Closed-walk bounds for the Γ-matrix Kitaev model on a bond-depleted square lattice, K = (1, 2, 3, 3)

Spins 3/2, each with five anticommuting Hermitian matrices Γ that square to 1, sit on an infinite square lattice with 1/8 of its bonds removed. Its 2D cell has four sites (A1, A2, B, C), and A1(1,0) is A1 shifted by (1,0) cells. Each cell's seven bonds form four symmetry classes:
class 1, K₁ = 1: A1–A1(1,0), A2–A2(1,0) (making chains)
class 2, K₂ = 2: B–B(1,0) (making chains)
class 3, K₃ = 3: A1–C, A2–C(0,1) (making three-site paths)
class 4, K₄ = 3: A1–B, A2–B (making three-site paths)
A site uses a different Γ for each of its bonds in H = Σ K ΓᵢΓⱼ. Bound the ground-state energy per site, e, without assuming a flux sector.

Bounds are rounded outwards (lower ones down, upper ones up), and any percentage after “over” down. Gaps come from the printed bounds.

Kitaev's mapping turns H into free Majorana fermions with conserved bond signs uᵢⱼ = −uⱼᵢ = ±1. For the best signs, e = −⟨|ε|⟩/2, averaged over the eigenvalues ε of Mᵢⱼ = iKuᵢⱼ. Row sums show |ε| ≤ 10. The moments μₙ = ⟨εⁿ⟩ count closed walks, and odd loops cancel against their reverses. Let w₁, w₂, w₃, w₄ be the mean product of iu around these loops, from −1 (π flux) to 1:
w₁: A1–B–B(1,0)–A1(1,0), two squares a cell
w₂: A1–B–A2–A2(1,0)–B(1,0)–A1(1,0), one hexagon a cell
w₃: A1–C–A2(0,−1)–A2(1,−1)–C(1,0)–A1(1,0), one hexagon a cell
w₄: A1–B–B(1,0)–B(2,0)–A1(2,0)–A1(1,0), two hexagons a cell
With ΣK² = 20 at A1, 26 at B and 18 at C,
  μ₂ = 21
  μ₄ = 729 + 72w₁
  μ₆ = 29922 + 7452w₁ + 243w₂ + 243w₃ + 216w₄
  μ₈ = 1344201 + 567504w₁ + 31752w₂ + 25272w₃ + 34272w₄ + 20664v
where −1 ≤ v ≤ 1 averages the twelve further loops a cell that 8 steps can trace.

Cauchy–Schwarz gives e ≥ −√μ₂/2 ≥ −2.2913. An even polynomial that touches t = |ε| from above at 3 and 6 uses more:
  32076 + 6075t² − 108t⁴ + t⁶ − 26244t = (t − 3)²(t − 6)²(99 + 18t + t²) ≥ 0.
Averaging gives 26244⟨|ε|⟩ ≤ 110841 − 324w₁ + 243w₂ + 243w₃ + 216w₄, which is at most 111867, at w₁ = −1, w₂ = 1, w₃ = 1 and w₄ = 1. So e ≥ −37289/17496 > −2.1313.

For a trial sector, take u = 1 along each bond as listed, but −1 on B–B(1,0), repeated in every cell. Then w₁ = −1, w₂ = 1, w₃ = 1 and w₄ = 1, and this sector has μ₄ = 657 and μ₆ = 23172. Hölder's inequality gives e ≤ −√(μ₂³/μ₄)/2 ≤ −1.8772, and polynomials under |ε| of degree 8, 12 and 60 give −2.0290, −2.0702 and −2.1006. An uncertified band sum is −2.1010.

Any even polynomial above |ε| on [0, 10] bounds e from below once every loop is given its worst flux. A linear program picks one of each degree, and Sturm's theorem checks it. The last two columns describe the uncertified optimum, and like the gap they use the loop relations.
degree | loop types | e ≥ | with loop relations | relative gap to −2.1006 | touches at t | w₁, w₂, w₃, w₄
2 | 0 | −2.2913 | −2.2913 | 9.1% | 4.6 | –
4 | 1 | −2.2328 | −2.2328 | 6.3% | 4.3, 10.0 | −1
6 | 4 | −2.1291 | −2.1291 | 1.4% | 2.7, 6.0 | −0.98, 1, 1, 1
8 | 10 | −2.1272 | −2.1245 | 1.1% | 2.5, 6.0, 10.0 | −1, 1, 1, 1
10 | 26 | −2.1190 | −2.1122 | 0.55% | 2.2, 5.0, 6.4 | −0.98, 1, 1, 1
12 | 77 | −2.1184 | −2.1107 | 0.48% | 2.1, 4.6, 6.3, 10.0 | −1, 1, 1, 1
The 3498 loop relations at degree 12 are among the linear inequalities that follow when two loops' signs fix that of a third.

The best lower bound is the table's entry for degree 12 with loop relations, from a separate polynomial that isn't printed. So −2.1107 ≤ e ≤ −2.1006. At degree 12 with the loop relations, w₁ ≥ −0.66 would force e ≥ −2.1004, so over 83% of those squares have π flux; and w₂ ≤ 0.45 would force e ≥ −2.1003, so over 72% of those hexagons have zero flux; and w₃ ≤ 0.42 would force e ≥ −2.1004, so over 71% of those hexagons have zero flux. Only w₁, w₂ and w₃ were tested in this way.